A static Holstein distortion of the infinite-U Hubbard model on the chain of linked squares at n = 5/8

Spin-½ electrons move on an infinite one-dimensional lattice with sites A, B, C, D, E, F, G and L in each cell, and the operators c are projected so that no site is doubly occupied. Each cell's bonds, with the far end's cell offset in brackets, are of two types:
  α (in squares): A–B, A–C, B–D, C–D, E–F, E–G, F–L, G–L
  β (links): D–E, L–A(1)
Coordination numbers are 3 for A, D, E and L, and 2 for B, C, F and G.

  H = −Σ_bonds t T_ij,

with T_ij = Σ_σ (c†_iσ c_jσ + h.c.) and n_i = n_i↑ + n_i↓. Here t = 1. There are n = 5/8 electrons per site, or 5 per cell, and e is the ground-state energy per site. A static distortion adds u n_i to H on B and C, and subtracts it on F and G, at an elastic cost Ku² per site, with |u| ≤ 4. For which K does the minimum of Φ = e(u) + Ku² provably lie at u ≠ 0, and where?

Bounds on e, Φ and |u| are rounded outwards (lower ones down, upper ones up), and the limits on K down. Gaps come from the printed numbers.

Lower bounds come from Anderson's argument. In a symmetry-averaged state equivalent terms have equal means, so one cell of H − μ Σ n_i has the same mean as any cluster operator h with the same total coefficient for each type of term. That mean is at least the lowest level of h over all particle numbers. The equivalent sites are A ~ D ~ E ~ L and B ~ C ~ F ~ G. At u ≠ 0 only the symmetries that keep the distortion count, so some types split. The coefficients are optimized on the sites B0 C0 D0 E0 F0, and then on D0 E0 F0 G0 L0 A1 B1 C1 D1 E1, there with T_ij and S_i·S_j allowed on further pairs (S_i the spin at i), in 5 s a point. Sites are named by position, so B1 is site B of cell 1. Upper bounds are from matrix-product states of bond dimension up to 56. The gap between the two is given relative to the energy 0.6641 that the undistorted trial state gains over uncorrelated sites, filled at random. At u = 0 these have energy 0.

At u = 0, with sites numbered from 1 as listed, the coefficients on five sites, at μ = 0.81, round to
  h = −7.8(T_13 + T_23)/2 − 0.2 T_45 − 2 T_34 − 2.89 n_3 − 0.35 n_4 − 3.03(n_1 + n_2)/2 − 0.21 n_5.
With 0, 1, 2, … electrons the lowest levels are about 0.00, −8.06, −9.95, −10.280, −10.280, −6.48. The proved minimum gives e ≥ [−10.2799 + 0.81 × 5]/8 ≥ −0.7788.

At u = 2, the coefficients on five sites, at μ = 1.2, round to
  h = −4(T_13 + T_23)/2 − 4 T_45 − 2 T_34 + 1.6(n_1 + n_2)/2 − 6.4 n_5 − 2.4 n_3 − 2.4 n_4.
The levels are about 0.00, −9.07, −13.431, −13.434, −12.39, −9.60. The proved minimum gives e ≥ [−13.4345 + 1.2 × 5]/8 ≥ −0.9294. A separate certificate, not shown, has less rounded coefficients, and its own minimum over all particle numbers gives −0.9293.

The table's other lower bounds, including all those on 10 sites, come from separate certificates that are not shown. Unless stated otherwise, what follows uses the better lower bound in each row.
u | lower bound, 5 sites | lower bound, 10 sites | upper bound | gap
0 | −0.7788 | −0.6757 | −0.6641 | 1.7%
0.25 | −0.8080 | −0.6834 | – | –
0.5 | −0.8085 | −0.7001 | −0.6943 | 0.87%
1 | −0.8273 | −0.7479 | −0.7426 | 0.80%
1.5 | −0.8654 | −0.8120 | −0.8073 | 0.71%
2 | −0.9293 | −0.8897 | −0.8856 | 0.62%
2.5 | −1.0149 | −0.9780 | −0.9743 | 0.56%
3 | −1.1111 | −1.0743 | −1.0708 | 0.53%
4 | −1.3196 | −1.2830 | – | –

The lattice distorts if some trial state has Φ below the lower bound at u = 0:
  u = 0.5: (−0.6757 + 0.6943)/0.5² proves it for K < 0.074
  u = 1: (−0.6757 + 0.7426)/1² proves it for K < 0.066
  u = 1.5: (−0.6757 + 0.8073)/1.5² proves it for K < 0.058
  u = 2: (−0.6757 + 0.8856)/2² proves it for K < 0.052
  u = 2.5: (−0.6757 + 0.9743)/2.5² proves it for K < 0.047
  u = 3: (−0.6757 + 1.0708)/3² proves it for K < 0.043
So u ≠ 0 for every K < 0.074. The bound from five sites would reach K < 0.032. If the trial energy at u = 0 were exact, the limit would be 0.120.

A symmetry reverses u, and e is concave in u since H is linear in it. So between grid points e lies above the chords of the lower bounds. At K = 0.06 the best trial state has Φ ≤ −0.7426 + 0.06 × 1² ≤ −0.6826.
range of u | slope of the chord | Φ is at least | verdict
0 to 0.25 | −0.0308 | −0.6797 | excluded
0.25 to 0.5 | −0.0668 | −0.6851 | possible
0.5 to 1 | −0.0956 | −0.6904 | possible
1 to 1.5 | −0.1282 | −0.6882 | possible
1.5 to 2 | −0.1554 | −0.6770 | excluded
2 to 2.5 | −0.1766 | −0.6497 | excluded
2.5 to 3 | −0.1926 | −0.6030 | excluded
3 to 4 | −0.2087 | −0.5343 | excluded
Solving for the crossings, and rounding outwards, leaves 0.34 ≤ |u| ≤ 1.38.

At K = 0.041, u = 2 gives Φ ≤ −0.7216, which leaves 1.56 ≤ |u| ≤ 2.52. At K = 0.1, u = 0.5 gives Φ ≤ −0.6693, which leaves |u| ≤ 0.72. At K = 0.4, u = 0 gives Φ ≤ −0.6641, which leaves |u| ≤ 0.22.